Zero-point energy of ³⁵Cl¹⁶O⁻ from local energies

The ¹Σ⁺ state of ³⁵Cl¹⁶O⁻, not rotating, is modelled in cm⁻¹ on the whole line by

H = −4.439 d²/dx² + V, V = 23870y² − 1800y³ + 3400y⁴, y = 1 − e⁻ˣ < 1.

Here x = 1.7(r − 1.697) for a bond length r in Å, and the reduced mass 10.975 u gives the kinetic coefficient K = 4.439. V was fitted to CCSD(T)/def2-TZVPPD energies from 1.46 to 2.11 Å (rms error 4 cm⁻¹ about its unrounded minimum) and made to keep a single well outside that range; the rounded numbers define H.

Enclose the lowest eigenvalue E₀, and test the spectroscopic formulas for ³⁵Cl¹⁶O⁻ against it. All claims are about this model, not about experiment.

Bounds, including any figure marked "at least", are rounded outwards (lower ones down, upper ones up). Slacks and percentages come from the printed numbers.

Expanding, V = 23870(x² − 1.075x³ + 0.8389x⁴ + …). Perturbation theory then gives levels Y₀₀ + ωₑ(v + ½) − ωₑxₑ(v + ½)², with ωₑ = 2√(4.439·23870) = 651.02667, ωₑxₑ = 4.04001 and Dunham's constant Y₀₀ = 0.27343.

A Morse curve D(y − η)² has levels (2v + 1)√(KD)(1 − η) − K(v + ½)². With D = 23665 and η = 0.00019, V minus that curve is about −0.0008543 + 8.993y + 205y² − 1800y³ + 3400y⁴, which is at least −0.09 (lowest at y = −0.018). So

E₀ ≥ √(4.439·23665)·0.99981 − 4.439/4 − 0.09 ≥ 322.85.

For A = d/dx + W(y), H = K A†A + U with U = V − KW² + K(1 − y)dW/dy, so E₀ ≥ min U. A linear W repeats the Morse comparison. A term wy² in W would cancel the −1800y³ at w ≈ −2.76, and keeps U bounded below for |w| < √(3400/4.439) = 27.7. Take

W = −0.5375 + 73.42y − 2.74y²,
U ≈ 324.629 + 0.1176y − 47.16y² − 14.01y³ + 3367y⁴.

U has minima 324.462 at y = −0.083 and 324.465 at y = 0.085, so E₀ ≥ 324.46. That removes 84% of the Morse bound's slack. It is still 0.31 under the best upper bound below, 324.7724771. In an uncertified grid solution the discarded K⟨A†A⟩ accounts for 0.00080 cm⁻¹, and the rest is the mean of U above the bound.

From above, take φ = exp(−73.04x − 73.6e⁻ˣ). Integrating by parts, 147.2⟨yⁿ⁺¹⟩ = (1.12 − n)⟨yⁿ⟩ + n⟨yⁿ⁻¹⟩, so ⟨y⟩ = 0.007609, ⟨y²⟩ = 0.0067996810, ⟨y³⟩ = 6.2729×10⁻⁵ and ⟨y⁴⟩ = 0.00013778. The kinetic energy is 4.439·73.04/2, and

E₀ ≤ ⟨H⟩ ≈ 162.11228 + 162.30839 − 0.11291 + 0.46845, at most 324.7763.

The local energy Hφ/φ ≈ 325.318 + 39.21y − 175.9y² − 1800y³ + 3400y⁴ has variance σ² = 7.9181. Also V ≥ 23700(y − 0.0005)² − 1, which puts E₁ above 961.5. Temple's inequality, E₀ ≥ ⟨H⟩ − σ²/(E₁ − ⟨H⟩), then lowers ⟨H⟩ by 7.9181/(961.5 − 324.7763) ≈ 0.01244, to E₀ ≥ 324.7637.

Now multiply φ by a polynomial F(y). Any positive ψ gives Barta's bound E₀ ≥ min Hψ/ψ, which is the factorization with W = −ψ′/ψ; a linear program chooses F for it. Temple's bound uses the F of lowest energy (Ritz's). Each slack is the distance below 324.7724771, relative to the anharmonic shift |E₀ − ωₑ/2| = 0.741.

degree ≤ | Barta | slack | Temple | slack | Ritz (upper) | time
0 | 282.62 | 5690% | 324.7637 | 1.2% | 324.7763 | 200 ms
2 | 321.74 | 409% | 324.7637 | 1.2% | 324.7762 | 400 ms
4 | 324.53 | 33% | 324.7724680 | 0.0012% | 324.7724789 | 500 ms
6 | 324.7701 | 0.32% | 324.7724769 | 2.7×10⁻⁵% | 324.7724771 | 1.0 s
8 | 324.77231 | 0.023% | 324.7724770 | 1.3×10⁻⁵% | 324.7724771 | 1.1 s

Barta's certificate for degree ≤ 4 is F = 1 − 0.0226y + 0.08y² + 0.97y³ + 0.43y⁴. Its local energy dips to 324.530 at y = −0.077 and 324.531 at y = 0.075, while φ has an rms width of 0.082 in y. Sturm's theorem shows that neither F nor (H − 324.53)(Fφ)/φ has a root with y ≤ 1.

Barta's bound passes Temple's for φ alone at degree 6. For ³⁵Cl¹⁶O⁻ the best enclosure is 324.7724770 ≤ E₀ ≤ 324.7724771 cm⁻¹. Hence ωₑ/2 = 325.513 is too high by at least 0.74, ωₑ/2 − ωₑxₑ/4 = 324.503 is too low by at least 0.26 and ωₑ/2 − ωₑxₑ/4 + Y₀₀ = 324.77676 is too high by at least 0.0042.

Gaps and ratios use the printed bounds unless stated. Intermediate decimals and uncertified values are each rounded from full precision. The final lower bound is the table's at degree 8, and the worked certificates are lower rungs.